Weighted cluster bounds for the spinless t–V model on a chain with triangles and three sites per cell at n = 1/6

Spinless fermions move on an infinite one-dimensional lattice with sites A, B and C in each cell. Each cell's bonds, with the far end's cell offset in brackets, are of four types:
  α: A–B
  β: B–C
  γ: A–A(1)
  δ: A–B(1), B–A(1)
Coordination numbers are 5 for A, 4 for B, and 1 for C.

  H = Σ_bonds [−t T_ij + V n_i n_j],

with T_ij = c†_i c_j + h.c. and n_i = c†_i c_i. Here t = 1 and V = −1. There are n = 1/6 fermions per site, or 1/2 per cell, and e is the ground-state energy per site. How well do clusters of 2 to 14 sites bound e from below?

Bounds are rounded outwards (lower ones down, upper ones up), and levels are rounded down unless marked “about”; a tiny safety margin can shift even round values. Unless stated otherwise, gaps and percentages come from the printed numbers.

Single bonds. Sharing each site's terms equally among its bonds writes H − μ Σ n_i, with μ = −4.5, as a sum of two-site operators h.
  α, 1 per cell (1 = A, 2 = B): h = −T_12 − n_1 n_2 + 0.9 n_1 + 1.125 n_2. With N = 0 to 2 fermions the lowest levels are 0, 0.0061 and 1.025.
  β, 1 per cell (1 = B, 2 = C): h = −T_12 − n_1 n_2 + 1.125 n_1 + 4.5 n_2. The levels are 0, 2.8125 − 0.0625√985 ≥ 0.8509 and 4.625.
  γ, 1 per cell (1 = A, 2 = A): h = −T_12 − n_1 n_2 + 0.9(n_1 + n_2). The levels are 0, −0.1 and 0.8.
  δ, 2 per cell (1 = A, 2 = B): the same h as α.
A cell has ⟨Σ n_i⟩ = 0.5, so e ≥ [0 + 0 − 0.1 + 2 × (0) − 4.5 × 0.5]/3 ≥ −0.7834.

Upper bounds come from trial states. Uncorrelated sites, filled at random, have energy −5/108. A Hartree–Fock state with about equal densities on equivalent sites gives e ≤ −0.5617. Matrix-product states of bond dimension 16 and 40 give e ≤ −0.5640 and −0.5642. A gap is the distance from a lower bound to −0.5642, relative to the energy −5/108 + 0.5642 ≈ 0.5179 gained over the uncorrelated sites.

Anderson's clusters. Averaging a ground state over the lattice's symmetries keeps its energy and gives equivalent terms equal means. So if a cluster operator h has the same total coefficient, for each type of term, as one cell of H − μ Σ n_i, then 3e − 0.5μ = ⟨h⟩, which is at least the lowest level λ of h over all sectors of particle number. Each bound has its own best μ, and a cluster's means refer to a mixture of the lowest states of h with the right density. Several clusters (I, II, …) may share h, and then their λ add. In equal sharing, each of them counts once for every symmetric copy that it has per cell. The table gives the lower bound on e when each total is shared equally, and when the shares are optimized. Sites are named by position, so B1 is site B of cell 1.
row | sites | shape | bonds | largest sector | equal weights | optimized | gap | seconds
(a) | A0 B0 A1; A0 B0 C0 | triangle; path | 1α 1γ 1δ; 1α 1β | 3 | −0.8524 | −0.7075 | 28% | <0.1
(b) | A0 B0 C0 A1 | triangle, one dangling site | 1α 1β 1γ 1δ | 6 | −0.7170 | −0.7075 | 28% | <0.1
(c) | A0 B0 C0 A1 B1 | two triangles, one dangling site | 2α 1β 1γ 2δ | 10 | −0.7084 | −0.7075 | 28% | <0.1
(d) | A0 A1 B1 C1 A2 | two triangles, one dangling site | 1α 1β 2γ 2δ | 10 | −0.6975 | −0.6915 | 25% | <0.1
(e) | A0 B0 A1 B1 C1 A2 | three triangles, one dangling site | 2α 1β 2γ 3δ | 20 | −0.6541 | −0.6291 | 13% | 0.1
(f) | A0 B0 A1 B1 C1 A2 B2 | four triangles, one dangling site | 3α 1β 2γ 4δ | 35 | −0.6312 | −0.5976 | 6.4% | 0.1
(g) | A0 B0 A1 B1 C1 A2 B2 A3 | five triangles, one dangling site | 3α 1β 3γ 5δ | 70 | −0.6164 | −0.5964 | 6.2% | 0.6
(h) | A0 A1 B1 C1 A2 B2 C2 A3 | four triangles, two dangling sites | 2α 2β 3γ 4δ | 70 | −0.6224 | −0.6085 | 8.6% | 0.2
(i) | A0 B0 A1 B1 C1 A2 B2 A3 B3 | six triangles, one dangling site | 4α 1β 3γ 6δ | 126 | −0.6189 | −0.5953 | 6.0% | 0.7
(j) | A0 B0 A1 B1 C1 A2 B2 C2 A3 | five triangles, two dangling sites | 3α 2β 3γ 5δ | 126 | −0.6164 | −0.5941 | 5.8% | 0.6
(k) | A0 B0 A1 B1 A2 B2 C2 A3 B3 A4 | seven triangles, one dangling site | 4α 1β 4γ 7δ | 252 | −0.6199 | −0.5892 | 4.8% | 1
(l) | A0 B0 A1 B1 C1 A2 B2 C2 A3 B3 | six triangles, two dangling sites | 4α 2β 3γ 6δ | 252 | −0.6133 | −0.5928 | 5.5% | 0.6
(m) | A0 B0 A1 B1 A2 B2 C2 A3 B3 A4 B4 A5 | nine triangles, one dangling site | 5α 1β 5γ 9δ | 924 | −0.6161 | −0.5820 | 3.4% | 4
(n) | A0 B0 A1 B1 C1 A2 B2 C2 A3 B3 C3 A4 | seven triangles, three dangling sites | 4α 3β 4γ 7δ | 924 | −0.6095 | −0.5845 | 3.9% | 2
(o) | A0 B0 A1 B1 A2 B2 A3 B3 C3 A4 B4 A5 B5 A6 | eleven triangles, one dangling site | 6α 1β 6γ 11δ | 3432 | −0.6229 | −0.5803 | 3.1% | 24
(p) | A0 A1 B1 C1 A2 B2 C2 A3 B3 C3 A4 B4 C4 A5 | eight triangles, four dangling sites | 4α 4β 5γ 8δ | 3432 | −0.6019 | −0.5808 | 3.2% | 5
With equal weights (i), (k), (m) and (o) each lose to some smaller cluster. Optimized, (f) with 7 sites beats every equal-weight row. At equal size, optimized (j) beats (i) despite having fewer bonds.

Number the sites as listed, from 1. Row (a) has bonds α 12, γ 13, δ 23 in I and α 12, β 23 in II. Its optimized weights, at μ = −4.24, round to
  h on I = −0.24 T_12 − T_13 − 2 T_23 − 0.67 n_1 n_2 − n_1 n_3 − 2 n_2 n_3 + 1.18 n_1 + 2.49 n_3 + 2.99 n_2.
  h on II = −0.76 T_12 − T_23 − 0.33 n_1 n_2 − n_2 n_3 + 0.57 n_1 + 1.25 n_2 + 4.24 n_3.
With 0, 1, 2, … fermions the lowest levels are about 0.000, −0.003, 0.96, 2.99 on I; 0.000, 0.0003, 1.20, 4.73 on II. The proved minima give e ≥ [−0.0032 − 0.0001 − 4.24 × 0.5]/3 ≥ −0.7078. A separate certificate, not shown, has less rounded coefficients, and its own minima over all particle numbers give −0.7075.

Row (d) has bonds α 23, β 34, γ 12 25, δ 13 35. Its optimized weights, at μ = −2.69, round to
  h = −T_23 − T_34 − (T_12 + T_25)/2 − 2(T_13 + T_35)/2 − n_2 n_3 − n_3 n_4 − (n_1 n_2 + n_2 n_5)/2 − 2(n_1 n_3 + n_3 n_5)/2 + 1.46(n_1 + n_5)/2 + 1.23 n_2 + 2.69 n_3 + 2.69 n_4.
The levels are about 0.00, −0.729, −0.40, 0.32, 0.99, 3.07. The proved minimum gives e ≥ [−0.7295 − 2.69 × 0.5]/3 = −0.6915.

Row (e) has bonds α 12 34, β 45, γ 13 36, δ 14 23 46. Its optimized weights, at μ = −2.03, round to
  h = −0.25 T_12 − 0.75 T_34 − T_45 − 0.41 T_13 − 0.59 T_36 − 0.7 T_14 − 0.74 T_23 − 0.56 T_46 + 0.29 n_1 n_2 − 1.29 n_3 n_4 − n_4 n_5 − 0.71 n_1 n_3 − 0.29 n_3 n_6 − 0.59 n_1 n_4 − 0.8 n_2 n_3 − 0.61 n_4 n_6 + 0.39 n_1 + 1.3 n_3 + 0.34 n_6 + 0.36 n_2 + 1.67 n_4 + 2.03 n_5.
The levels are about 0.00, −0.872, −0.871, −0.875, −0.59, −0.31, 1.09. The proved minimum gives e ≥ [−0.8748 − 2.03 × 0.5]/3 ≥ −0.6300. A separate certificate with less rounded coefficients gives −0.6291.

Row (j) has bonds α 12 34 67, β 45 78, γ 13 36 69, δ 14 23 37 46 79. In its certificate, at μ = −2.15, h is the sum over rows of the coefficient times the average of the operators.
operators | equal share | mean at equal shares (uncertified) | optimized coefficient, rounded
T_ij on α bonds, total −1:
  T_12 | 1/3 | 0.35 | −0.03
  T_34 | 1/3 | 0.50 | −0.86
  T_67 | 1/3 | 0.54 | −0.11
T_ij on β bonds, total −1:
  T_45 | 1/2 | 0.11 | −0.38
  T_78 | 1/2 | 0.18 | −0.62
T_ij on γ bonds, total −1:
  T_13 | 1/3 | 0.48 | −0.48
  T_36 | 1/3 | 0.42 | −0.47
  T_69 | 1/3 | 0.43 | −0.05
T_ij on δ bonds, total −2:
  T_14 | 1/5 | 0.42 | −0.31
  T_23 | 1/5 | 0.32 | −0.53
  T_37 | 1/5 | 0.27 | −0.66
  T_46 | 1/5 | 0.23 | −0.39
  T_79 | 1/5 | 0.47 | −0.11
n_i n_j on α bonds, total −1:
  n_1 n_2 | 1/3 | 0.00008 | 0.16
  n_3 n_4 | 1/3 | 0.003 | −1.18
  n_6 n_7 | 1/3 | 0.01 | 0.02
n_i n_j on β bonds, total −1:
  n_4 n_5 | 1/2 | 0.0002 | −0.55
  n_7 n_8 | 1/2 | 0.0005 | −0.45
n_i n_j on γ bonds, total −1:
  n_1 n_3 | 1/3 | 0.04 | −0.45
  n_3 n_6 | 1/3 | 0.06 | −0.49
  n_6 n_9 | 1/3 | 0.02 | −0.06
n_i n_j on δ bonds, total −2:
  n_1 n_4 | 1/5 | 0.01 | −0.35
  n_2 n_3 | 1/5 | 0.02 | −0.51
  n_3 n_7 | 1/5 | 0.08 | −0.61
  n_4 n_6 | 1/5 | 0.05 | −0.36
  n_7 n_9 | 1/5 | 0.01 | −0.17
n_i on A, total 2.15:
  n_1 | 1/4 | 0.27 | 0.27
  n_3 | 1/4 | 0.34 | 1.43
  n_6 | 1/4 | 0.29 | 0.33
  n_9 | 1/4 | 0.22 | 0.12
n_i on B, total 2.15:
  n_2 | 1/3 | 0.11 | 0.25
  n_4 | 1/3 | 0.20 | 1.2
  n_7 | 1/3 | 0.27 | 0.7
n_i on C, total 2.15:
  n_5 | 1/2 | 0.02 | 0.47
  n_8 | 1/2 | 0.03 | 1.68
The levels are about 0.00, −0.710, −0.707, −0.707, −0.662, −0.58, −0.51, −0.31, 0.005, 1.45. The proved minimum gives e ≥ [−0.7097 − 2.15 × 0.5]/3 = −0.5949. A separate certificate with less rounded coefficients gives −0.5941. Equal weights let ⟨T_79⟩ exceed ⟨T_46⟩ by 0.24, and the optimum brings both to about 0.33.

Reweighting (j) gains 0.0223, or 43% of its gap at equal weights. By the unrounded bounds of separate runs, reweighting only n_i n_j gives 68% of that gain, only T_ij gives 56% and only n_i gives 44%. Reweighting all but n_i n_j gives 98%, all but T_ij gives 82% and all but n_i gives 89%.

The gap 0.0299 of (j) splits among the terms of H by the difference of their uncertified means:
term | coefficient per site | mean in the bound | in the best trial state | part of the gap
T_ij on β bonds | −1/3 | 0.1079 | 0.1117 | −0.0013
T_ij on γ bonds | −1/3 | 0.4323 | 0.3943 | 0.0127
T_ij on δ bonds | −2/3 | 0.3328 | 0.2958 | 0.0247
n_i n_j on γ bonds | −1/3 | 0.0493 | 0.0529 | −0.0012
n_i n_j on δ bonds | −2/3 | 0.0310 | 0.0382 | −0.0048
Three smaller terms, not listed, make up −0.0003. These approximate parts add up to 0.0298.

Result: −0.5803 ≤ e ≤ −0.5642, a gap of 3.1%. The lower bound comes from row (o), by a separate certificate that is not shown.